The Hartree–Fock weight in HOP, from energy moments

HOP lies in the yz plane, with z pointing from O to P and H on the +y side. It has O–H = 0.97 Å, O–P = 1.64 Å and ∠HOP = 112°. Ĥ is the Coulomb Hamiltonian of 12 electrons (12 more are frozen) in 9 orbitals: 6a′² 7a′² 8a′² 2a″² 9a′² 10a′² of Hartree–Fock (RHF) in cc-pVDZ, and the 3 virtual combinations closest to the STO-3G space. Its rounded integrals define a finite-basis problem, not the continuum one. Energies are in mEh, with totals counted from E(RHF) = −416.108 Eh. The Fock levels are 6a′ −1384 (76% on O), 7a′ −802 (46% on O), 8a′ −654 (69% on O), 2a″ −551 (90% on O), 9a′ −522 (60% on P), 10a′ −285 (94% on P), 3a″ 107 (90% on P), 11a′ 380 (64% on P) and 12a′ 557 (55% on H). Percentages are uncertified weights of orbitals on atoms and, below, of vectors in excitations i → a of the RHF determinant (only the largest are listed).

ψ is the lowest of 1316 ¹A′ states (in Cs), with energy E₀. Bound w = |⟨Φ|ψ⟩|², for the RHF determinant Φ, from its Lanczos coefficients a_k (diagonal) and b_k, which encode its energy moments, and a sharp floor under the second level. Bounds are rounded outwards. Widths are taken from the printed bounds; other table entries, intermediate steps and diagnostics use unrounded values.

As exceptions, (V/D)², the share of the variance and the share of the slack come from the printed numbers.

The second ¹A′ level (95% 10a′² → 3a″²), rounded down, is β = 89. A verified Cholesky factorization of Ĥ − β plus a rank-one term proves that only ψ lies below it (this step needs the whole matrix, and is not timed below). So w is Φ's whole weight below 89. These are the heaviest excitations in ψ, each with the norm V and mean energy D of its part of ĤΦ, and the first-order weight (V/D)² (all uncertified):
excitation | coupling V | energy D | (V/D)² | weight in ψ
2a″ 9a′ → 3a″ 11a′ | 94 | 1058 | 0.0079 | 0.0064
2a″ → 3a″ | 0 | – | 0 | 0.0051
10a′² → 3a″² | 22 | 153 | 0.021 | 0.0047
2a″² → 3a″² | 62 | 1177 | 0.0028 | 0.0034
9a′² → 11a′² | 82 | 1178 | 0.0048 | 0.0032

Their V² make up 16% of the variance, b₁² = 347.30². With a₁ = 0, Cantelli's inequality gives w ≥ 89²/(89² + 347.30²) ≈ 0.061. Next, a₂ = 1979.06, so the Ritz values are 989.53 ∓ √(989.53² + 347.30²) = −59.18 and 2038.24. As E₀ is below the first, averaging (Ĥ − 2038.24)² in Φ gives w ≤ (347.30² + 2038.24²)/2097.42² ≈ 0.972 (Gauss). For the other side, the pivots of the Lanczos matrix minus β start from d₁ = −89, with d₂ = 1979.06 − 89 + 347.30²/89 = 3245.3. Closing the chain with a* = β + b₂²/d₂ = 89 + 870.49²/3245.3 = 322.5 makes β an eigenvalue, with the levels −182.5, 89 and 2395 (Gauss–Radau) and the lowest eigenvector (1, −0.5254, 0.9058). No spectrum with these moments has less weight below β (Chebyshev–Markov–Stieltjes), so w ≥ 1/(1 + 0.5254² + 0.9058²) ≈ 0.476.

Repeating this for 10 steps (21 ms to find a_k and b_k), the lowest levels also enclose E₀ (Lehmann, Ritz). The last column uses the uncertified w = 0.94345:
k | a_k | b_k | d_k | a* | E₀ ≥ | E₀ ≤ | w ≥ | w ≤ | width/(1 − w)
1 | 0 | 347 | −89 | −1266 | −1355.3 | 0 | 0.061 | 1 | 17
2 | 1979 | 870 | 3245 | 322 | −182.5 | −59.1 | 0.476 | 0.972 | 8.8
3 | 2985 | 1637 | 2662 | 1095 | −101.6 | −67.0 | 0.743 | 0.962 | 3.9
4 | 3817 | 1905 | 2722 | 1421 | −82.5 | −69.7 | 0.857 | 0.956 | 1.8
5 | 4274 | 2084 | 2853 | 1611 | −76.1 | −70.8 | 0.905 | 0.952 | 0.83
6 | 4035 | 1947 | 2424 | 1653 | −73.9 | −71.4 | 0.925 | 0.950 | 0.44
7 | 3845 | 1961 | 2192 | 1843 | −73.0 | −71.7 | 0.934 | 0.948 | 0.25
8 | 3902 | 2057 | 2059 | 2145 | −72.62 | −71.93 | 0.9377 | 0.9465 | 0.16
9 | 4274 | 1865 | 2129 | 1722 | −72.43 | −72.05 | 0.9400 | 0.9453 | 0.094
10 | 3931 | 1800 | 2209 | 1556 | −72.31 | −72.12 | 0.9416 | 0.9447 | 0.055

At k = 3, 92% of the slack is in the lower bound, whose spectrum puts 0.23 at 89. The true second level has 0.0026, and the heaviest excited levels have 0.0026 at 89 (95% 10a′² → 3a″²), 0.0066 at 257 (61% 2a″ → 3a″) and 0.0022 at 918 (13% 2a″² 10a′ → 3a″² 12a′), uncertified. Lowering β to 8 or −40 would leave w ≥ 0.432 or 0.079. Knowing E₀ = −72.20 would give Eckart's w ≥ 89/161.20 ≈ 0.552, and Gordon's w ≤ 1/(1 + (72.20/347.30)²) ≈ 0.959, and then [0.882, 0.952] at k = 2, [0.922, 0.948] at k = 3 and [0.934, 0.947] at k = 4.

Varying O–P, with new orbitals each time:
O–P | b₁ | a₂ | b₂ | β | w ≥ (Cantelli) | w at k = 2 | w later | heaviest excitation
1.40 Å | 348 | 2216 | 930 | 137 | 0.133 | [0.618, 0.977] | [0.9558, 0.9591] at k = 8 | 0.54% 9a′² → 3a″²
1.64 Å | 347 | 1979 | 870 | 89 | 0.061 | [0.476, 0.972] | [0.9416, 0.9447] at k = 10 | 0.64% 2a″ 9a′ → 3a″ 11a′
1.90 Å | 339 | 1769 | 844 | 55 | 0.025 | [0.339, 0.967] | [0.9176, 0.9226] at k = 11 | 1.3% 2a″ 9a′ → 3a″ 11a′
2.20 Å | 329 | 1601 | 825 | 30 | 0.008 | [0.229, 0.963] | [0.8841, 0.8891] at k = 13 | 2.4% 9a′² → 11a′²
2.60 Å | 325 | 1463 | 828 | −22 | none | [0.046, 0.957] | [0.8319, 0.8362] at k = 16 | 6.1% 9a′² → 11a′²

So w falls at each step from 1.40 Å to 2.60 Å.